Lattice gas on the stretched triangular lattice, with V₁, V₂, V₃ and V₅

The infinite stretched triangular lattice consists of the integer points (x, y) with x + y even, with metric R² = x² + 5y². Each site has an occupation n = 0 or 1, and H = Σ V nᵢnⱼ, counting each pair once, with couplings labelled by symmetry class.

class | R² | example | pairs per site
1 | 4 | (0,0) to (2,0) | 1
2 | 6 | (0,0) to (1,1) | 2
3 | 14 | (0,0) to (3,1) | 2
5 | 20 | (0,0) to (0,2) | 1

Bound the least energy per site E₀ at each density θ from 0 to 1/2, for (V₁, V₂, V₃, V₅) = (10, 1, 4, −3), (3, −2, 1, −1), (6, 3, 3, −1) and (6, 6, −3, 4).

With spatial averages θ = ⟨n⟩ and P = ⟨nᵢnⱼ⟩, the energy per site is E = V₁P₁ + 2V₂P₂ + 2V₃P₃ + V₅P₅. An inequality that holds in every state of a small cluster can be averaged over all the cluster's symmetry images. That makes it a linear constraint on these moments in any configuration, periodic or not. Below, a, b, c, … are the values on a cluster's sites, in order, and brackets give the classes of their pairs. Coexisting domains of two structures attain the chord between their points (θ, E). Kanamori's method proves a chord to be E₀ by writing E minus the chord as a sum of nonnegative terms.

For (10, 1, 4, −3), E = 10P₁ + 2P₂ + 8P₃ − 3P₅. A search of periodic cells suggests these structures, with moments (θ, P₁, P₂, P₃, P₅):
I: the empty lattice; (0, 0, 0, 0, 0); E = 0
II: particles only where x ≡ 0 mod 4 (4-site cell); (1/4, 0, 0, 0, 1/4); E = −3/4
III: particles only where x ≡ 0, 1 mod 5 (5-site cell); (2/5, 0, 1/5, 0, 2/5); E = −4/5
IV: particles only where x ≡ 0, 1, 2 mod 6 (6-site cell); (1/2, 1/6, 1/3, 0, 1/2); E = 5/6

On the pair a (0,0), b (0,2) [in class 5], L₁ = ⟨b(1−a)⟩ = θ − P₅ ≥ 0.
Chord I–II is exact, as E + 3θ = 3L₁ + 10P₁ + 2P₂ + 8P₃ ≥ 0.
On the parallelogram a (0,0), b (2,0), c (−1,1), d (1,1) [ab, cd in class 1; ac, ad, bd in 2; bc in 3], the integer N = a+b+c+d has ⟨N⟩ = 4θ and ⟨N²⟩ = 4θ + 4P₁ + 6P₂ + 2P₃, so (N−1)(N−2) ≥ 0 gives L₂ = 1 − 4θ + 2P₁ + 3P₂ + P₃ ≥ 0.
Chord II–III is exact, as E − (−(1/3)θ − 2/3) = 3L₁ + (2/3)L₂ + (26/3)P₁ + (22/3)P₃ ≥ 0.
On (0,0), (2,0), (1,1) [ab in 1; ac, bc in 2], (a+b−c)(a+b−c−1) ≥ 0 gives L₃ = θ + P₁ − 2P₂ ≥ 0.
On (−2,0), (0,0), (1,1) [ab in 1; bc in 2; ac in 3], (a+b+c−1)(a+b+c−2) ≥ 0 gives L₄ = 1 − 3θ + P₁ + P₂ + P₃ ≥ 0.
Chord III–IV is exact, as E − ((49/3)θ − 22/3) = 3L₁ + (8/3)L₃ + (22/3)L₄ + (2/3)P₃ ≥ 0.

So at chemical potential μ the ground state has θ = 1/4 for −3 < μ < −1/3 and θ = 2/5 for −1/3 < μ < 49/3. A linear program at fixed θ also bounds E₀, starting from the range that the one-site moment leaves each term alone (Fréchet's inequalities). The table gives its bound at the θ of II, III and IV as larger clusters are admitted, and the worst gap there, relative to the 88/25 by which III beats a random arrangement with the same θ, which has E = 68/25.

θ | 1/4 | 2/5 | 1/2 | gap
each term alone (Fréchet) | −3/4 | −6/5 | −3/2 | 66%
plus L on ≤ 3 sites | −3/4 | −4/5 | 5/6 | 0
plus L on ≤ 4 sites | −3/4 | −4/5 | 5/6 | 0

For (3, −2, 1, −1), E = 3P₁ − 4P₂ + 2P₃ − P₅. The candidates are:
I: θ = 0, E = 0
III: θ = 2/5, E = −6/5
IV: θ = 1/2, E = −4/3

Chord I–III is exact, as E + 3θ = L₁ + 2L₃ + P₁ + 2P₃ ≥ 0.
Chord III–IV is exact, as E − (−(4/3)θ − 2/3) = L₁ + (7/3)L₃ + (2/3)L₄ + (4/3)P₃ ≥ 0.
So θ = 2/5 for −3 < μ < −4/3. At θ = 1/2 the linear program's bound, with Fréchet's inequalities always kept, drops from −4/3 to −5/2 without L₃ and −10/7 without L₄. No other single L matters there.

For (6, 3, 3, −1), E = 6P₁ + 6P₂ + 6P₃ − P₅. The candidates are:
I: θ = 0, E = 0
II: θ = 1/4, E = −1/4
III: θ = 2/5, E = 4/5
V: vacancies only where x ≡ 0, 1 mod 5 (5-site cell); (3/5, 1/5, 2/5, 1/5, 3/5); E = 21/5

Chord I–II is exact, as E + θ = L₁ + 6P₁ + 6P₂ + 6P₃ ≥ 0.
Chord II–III is exact, as E − (7θ − 2) = L₁ + 2L₂ + 2P₁ + 4P₃ ≥ 0.
Chord III–V is exact, as E − (17θ − 6) = L₁ + 6L₄ ≥ 0.
So θ = 1/4 for −1 < μ < 7 and θ = 2/5 for 7 < μ < 17.

For (6, 6, −3, 4), E = 6P₁ + 12P₂ − 6P₃ + 4P₅. The candidates are:
I: θ = 0, E = 0
VI: particles only where 3x − y ≡ 0 mod 8 (4-site cell); (1/4, 0, 0, 1/8, 0); E = −3/4
VII: particles only where x ≡ 0 mod 3 (3-site cell); (1/3, 0, 0, 1/3, 1/3); E = −2/3
VIII: particles only where x − y ≡ 0 mod 4 (2-site cell); (1/2, 0, 1/4, 1/4, 0); E = 3/2

On (0,0), (3,1), (0,2) [ab, bc in 3; ac in 5], (a−b+c)(a−b+c−1) ≥ 0 gives L₅ = θ − 2P₃ + P₅ ≥ 0.
Chord I–VI is exact, as E + 3θ = 3L₅ + 6P₁ + 12P₂ + P₅ ≥ 0.
On the rhombus a (1,−1), b (0,0), c (2,0), d (1,1) [bc in 1; ab, ac, bd, cd in 2; ad in 5], N = a+b+c+d has ⟨N⟩ = 4θ and ⟨N²⟩ = 4θ + 2P₁ + 8P₂ + 2P₅, so (N−1)(N−2) ≥ 0 gives L₆ = 1 − 4θ + P₁ + 4P₂ + P₅ ≥ 0.
Chord VI–VII is exact, as E − (θ − 1) = 3L₅ + L₆ + 5P₁ + 8P₂ ≥ 0.
On the sites of L₃, (a+b+c−1)(a+b+c−2) ≥ 0 gives L₇ = 1 − 3θ + P₁ + 2P₂ ≥ 0.
Chord VII–VIII is exact, as E − (13θ − 5) = 3L₅ + L₆ + 4L₇ + P₁ ≥ 0.
So θ = 1/4 for −3 < μ < 1 and θ = 1/3 for 1 < μ < 13. At θ = 1/2 the linear program's bound drops from 3/2 to 0 without L₅ and 4/5 without L₇. No other single L matters there.

The searches whose results were kept took under 0.01 s, with candidate clusters and inequalities already listed.